A relativistic kinetic energy with a cubic-plus-quartic potential in three dimensions

(a) A particle in three dimensions has H = √(p² + M²) + V with M = 0 and V = 2r⁴ + r³/2 (ħ = c = 1). Enclose its lowest energy E₀ with angular momentum ℓ = 1.
(b) As in (a), with M = 1.
(c) As in (a), with M = 2.

Bounds are rounded outwards (lower ones down, upper ones up), and Kato's constant is rounded down. Gaps and percentages come from the rounded numbers as printed.

(a) Writing ψ = rYf(r), with Y a spherical harmonic, makes f a radial function in 5 dimensions, on which |p| acts as it does there. As e^(−t|p|) preserves positivity, Barta's |p| ≥ (|p|φ)/φ holds for φ > 0. On the Poisson kernel b(b² + r²)^(−3), and on its integral over b, |p| acts as −∂/∂b.

Kato's inequality has the constant π/2 > 25/16 here, so |p| ≥ (25/16)/r. With U = V + (25/16)/r,
  r(U − 17/6) = 2r⁵ + r⁴/2 − 17r/6 + 25/16 = r(r − 2/3)²(2r² + 19r/6 + 10/3) + (82/27)(r − 233/328)² + 1061/35424 ≥ 0
so E₀ ≥ 17/6 > 2.83.

φ = (4/9 + r²)^(−2) gives |p| ≥ (8/3)/(4/9 + r²). With U = V + (8/3)/(4/9 + r²),
  (9r² + 4)(U − 55/16) = 18r⁶ + 9r⁵/2 + 8r⁴ + 2r³ − 495r²/16 + 41/4 = (r − 3/4)²(18r⁴ + 7208r³/243 + 1139r²/27 + 1312r/27 + 164/9) + 893r⁵/486 + 119r⁴/648 ≥ 0
so E₀ ≥ 55/16 > 3.43.

φ = (1 + r²)^(−3) gives |p| ≥ (5 − r²)/(1 + r²). With U = V + (5 − r²)/(1 + r²),
  (r² + 1)(U − 29/8) = 2r⁶ + r⁵/2 + 2r⁴ + r³/2 − 37r²/8 + 11/8 = r(r − 3/4)²(2r³ + 7r²/2 + 49r/8 + 247/32) + (449/128)(r − 5/8)² + 11r/256 + 39/8192 ≥ 0
so E₀ ≥ 29/8 > 3.62.

Upper bound. The state f = e^(−a²r²/2) has ⟨H⟩ = 8a/(3√π) + 35/(2a⁴) + 4/(√π·a³). That is least near a = 2.24, and a = 7/3 gives E₀ ≤ 56/(9√π) + 405/686 + 108/(343√π) < 4.28.

So 3.62 ≤ E₀ ≤ 4.28, a gap of 15% of the height above M + min V (4.26). Numerically (uncertified) E₀ ≈ 4.259. On the same scale the lower bounds 2.83, 3.43 and 3.62 miss it by 34%, 19% and 15%, and the upper by 0.49%.

(b) By Cauchy–Schwarz, √(p² + M²) ≥ k|p| + M√(1 − k²) for 0 ≤ k ≤ 1.

Kato's inequality has the constant π/2 > 25/16 here, so |p| ≥ (25/16)/r. With k = 12/13 and U = V + (12/13)((25/16)/r),
  r(U − 8/3) = 2r⁵ + r⁴/2 − 8r/3 + 75/52 = r(r − 2/3)²(2r² + 19r/6 + 10/3) + (82/27)(r − 28/41)² + 1489/57564 ≥ 0
so E₀ ≥ 8/3 + 5/13 = 119/39 > 3.05.

φ = (25/36 + r²)^(−2) gives |p| ≥ (10/3)/(25/36 + r²). With k = 12/13 and U = V + (12/13)((10/3)/(25/36 + r²)),
  (36r² + 25)(U − 51/16) = 72r⁶ + 18r⁵ + 50r⁴ + 25r³/2 − 459r²/4 + 6465/208 = r(r − 2/3)²(72r³ + 114r² + 170r + 377/2) + (2197/36)(r − 116/169)² + 4361/1872 ≥ 0
so E₀ ≥ 51/16 + 5/13 = 743/208 > 3.57.

φ = (81/100 + r²)^(−3) gives |p| ≥ (9/2 − 10r²/9)/(81/100 + r²). With k = 24/25 and U = V + (24/25)((9/2 − 10r²/9)/(81/100 + r²)),
  (100r² + 81)(U − 7/2) = 200r⁶ + 50r⁵ + 162r⁴ + 81r³/2 − 1370r²/3 + 297/2 = (r − 3/4)²(200r⁴ + 350r³ + 1149r²/2 + 704r + 264) + 11r³/8 + 1169r²/96 ≥ 0
so E₀ ≥ 7/2 + 7/25 = 189/50 = 3.78.

Upper bound. The state f = e^(−a²r²/2) has ⟨H⟩ ≤ √(5a²/2 + 1) + 35/(2a⁴) + 4/(√π·a³), by concavity of the root. That is least near a = 2.24, and a = 7/3 gives E₀ ≤ √526/6 + 405/686 + 108/(343√π) < 4.60.

So 3.78 ≤ E₀ ≤ 4.60, a gap of 24% of the height above M + min V (3.42). Numerically (uncertified) E₀ ≈ 4.419. On the same scale the lower bounds 3.05, 3.57 and 3.78 miss it by 40%, 25% and 19%, and the upper by 5.3%.

(c) Kato's inequality has the constant π/2 > 25/16 here, so |p| ≥ (25/16)/r. With k = 4/5 and U = V + (4/5)((25/16)/r),
  r(U − 7/3) = 2r⁵ + r⁴/2 − 7r/3 + 5/4 = (r − 2/3)²(2r³ + 19r²/6 + 51r/16 + 45/16) + 7r³/48 + 13r²/432 ≥ 0
so E₀ ≥ 7/3 + 6/5 = 53/15 > 3.53.

φ = (9/16 + r²)^(−2) gives |p| ≥ 3/(9/16 + r²). With k = 4/5 and U = V + (4/5)(3/(9/16 + r²)),
  (16r² + 9)(U − 35/12) = 32r⁶ + 8r⁵ + 18r⁴ + 9r³/2 − 140r²/3 + 243/20 = (r − 2/3)²(32r⁴ + 152r³/3 + 214r²/3 + 4163r/54 + 1330/81) + 8(r − 167/216)² + 683/9720 ≥ 0
so E₀ ≥ 35/12 + 6/5 = 247/60 > 4.11.

φ = (1 + r²)^(−3) gives |p| ≥ (5 − r²)/(1 + r²). With k = 4/5 and U = V + (4/5)((5 − r²)/(1 + r²)),
  (r² + 1)(U − 91/30) = 2r⁶ + r⁵/2 + 2r⁴ + r³/2 − 23r²/6 + 29/30 = (r − 2/3)²(2r⁴ + 19r³/6 + 16r²/3 + 335r/54 + 335/162) + 347/7290 ≥ 0
so E₀ ≥ 91/30 + 6/5 = 127/30 > 4.23.

Upper bound. The state f = e^(−a²r²/2) has ⟨H⟩ ≤ √(5a²/2 + 4) + 35/(2a⁴) + 4/(√π·a³), by concavity of the root. That is least near a = 2.28, and a = 7/3 gives E₀ ≤ √634/6 + 405/686 + 108/(343√π) < 4.97.

So 4.23 ≤ E₀ ≤ 4.97, a gap of 26% of the height above M + min V (2.84). Numerically (uncertified) E₀ ≈ 4.841. On the same scale the lower bounds 3.53, 4.11 and 4.23 miss it by 46%, 26% and 22%, and the upper by 4.5%.